Anticommutation bounds for the Kitaev model in a field on an 11-site fragment of the square lattice

With Pauli matrices X, Y, Z on 11 sites, H is the sum of
−2XᵢXⱼ on i–j = 1–4, 2–5, 3–6, 7–8
−2YᵢYⱼ on i–j = 1–2, 4–5, 8–9, 10–11
−3ZᵢZⱼ on i–j = 3–4, 6–9, 7–10, 8–11
−2Zᵢ on every site
Bound its lowest eigenvalue E₀.

Bounds, including those on the stars' eigenvalues, are rounded outwards (lower ones down, upper ones up). Percentages come from the printed bounds.

The 23 terms alone give E₀ ≥ −19×2 − 4×3 = −50. If strings P anticommute in pairs, (Σ cP)² = Σ c². Split H into such groups, and add up their minima:
  −2X₁X₄ − 2Y₄Y₅ − 3Z₃Z₄ ≥ −√17
  −2X₂X₅ − 2Y₁Y₂ − 2Z₂ ≥ −√12
  −2X₃X₆ − 3Z₆Z₉ ≥ −√13
  −2X₇X₈ − 2Y₈Y₉ − 3Z₈Z₁₁ ≥ −√17
  −2Y₁₀Y₁₁ − 3Z₇Z₁₀ ≥ −√13
  the 10 terms left, one by one, ≥ −20
So E₀ ≥ −2×√17 − √12 − 2×√13 − 10×2 ≥ −38.922.

Halving some terms between two groups does better:
  −X₁X₄ − Y₁Y₂ − 2Z₁ ≥ −√6
  −X₁X₄ − Y₄Y₅ − 3Z₃Z₄ ≥ −√11
  −X₂X₅ − Y₁Y₂ − 2Z₂ ≥ −√6
  −X₂X₅ − Y₄Y₅ − 2Z₅ ≥ −√6
  −X₃X₆ − 3Z₆Z₉ ≥ −√10
  −X₃X₆ − 2Z₃ ≥ −√5
  −X₇X₈ − Y₈Y₉ − 3Z₈Z₁₁ ≥ −√11
  −X₇X₈ − Y₈Y₉ − 2Z₈ ≥ −√6
  −Y₁₀Y₁₁ − 3Z₇Z₁₀ ≥ −√10
  −Y₁₀Y₁₁ − 2Z₁₀ ≥ −√5
  the 5 terms left, one by one, ≥ −10
So E₀ ≥ −4×√6 − 2×√11 − 2×√10 − 2×√5 − 5×2 ≥ −37.228.

Or split H into stars, each with the field on a site and half of each of its bonds. Their lowest eigenvalues are at least −2.45 for {1,2,5}, −3.641 for {3,6,7,9,10,11} and −3.775 for {4,8}, so E₀ ≥ −36.746.

From above, take a stabilizer state with Z₁ = Z₂ = Z₃ = Z₄ = Z₅ = Z₆ = Z₇ = Z₈ = Z₉ = Z₁₀ = Z₁₁ = +1. Then Z₃Z₄ = Z₃·Z₄ = +1, Z₆Z₉ = Z₆·Z₉ = +1, Z₇Z₁₀ = Z₇·Z₁₀ = +1 and Z₈Z₁₁ = Z₈·Z₁₁ = +1. The other 8 terms average 0, as each anticommutes with one of these (X₁X₄ with Z₁, X₂X₅ with Z₂, X₃X₆ with Z₃, X₇X₈ with Z₇, Y₁Y₂ with Z₁, Y₄Y₅ with Z₄, Y₈Y₉ with Z₈, Y₁₀Y₁₁ with Z₁₀). So E₀ ≤ −4×3 − 11×2 = −34.

A Lanczos vector on 2048 states certifies E₀ ≤ −36.25252. Relative to that upper bound, the groups are 2.7% off, the stars 1.4% and the stabilizer state 6.2%. A moment bound minimizes ⟨H⟩ requiring only ⟨O†O⟩ ≥ 0, for O in the span of 1 and:
  the 33 single Paulis (88 moments after symmetry): E₀ ≥ −37.812, 4.3% off
  the 23 terms, knowing only which anticommute (Lovász): E₀ ≥ −36.570, 0.88% off
  the terms, with their true products (233 moments): E₀ ≥ −36.361, 0.30% off
  + all strings on a site or bond (728 moments, 0.3 s): E₀ ≥ −36.2532, 0.0019% off
  + products of touching terms (948 moments, 0.7 s): E₀ ≥ −36.2526, <0.001% off

Uncertified means of each type of term:
term | Lovász | last relaxation | a ground state
XX | 0.305 | 0.269 | 0.269
YY | 0.305 | 0.269 | 0.269
ZZ | 0.945 | 0.942 | 0.942
Z | 0.925 | 0.938 | 0.938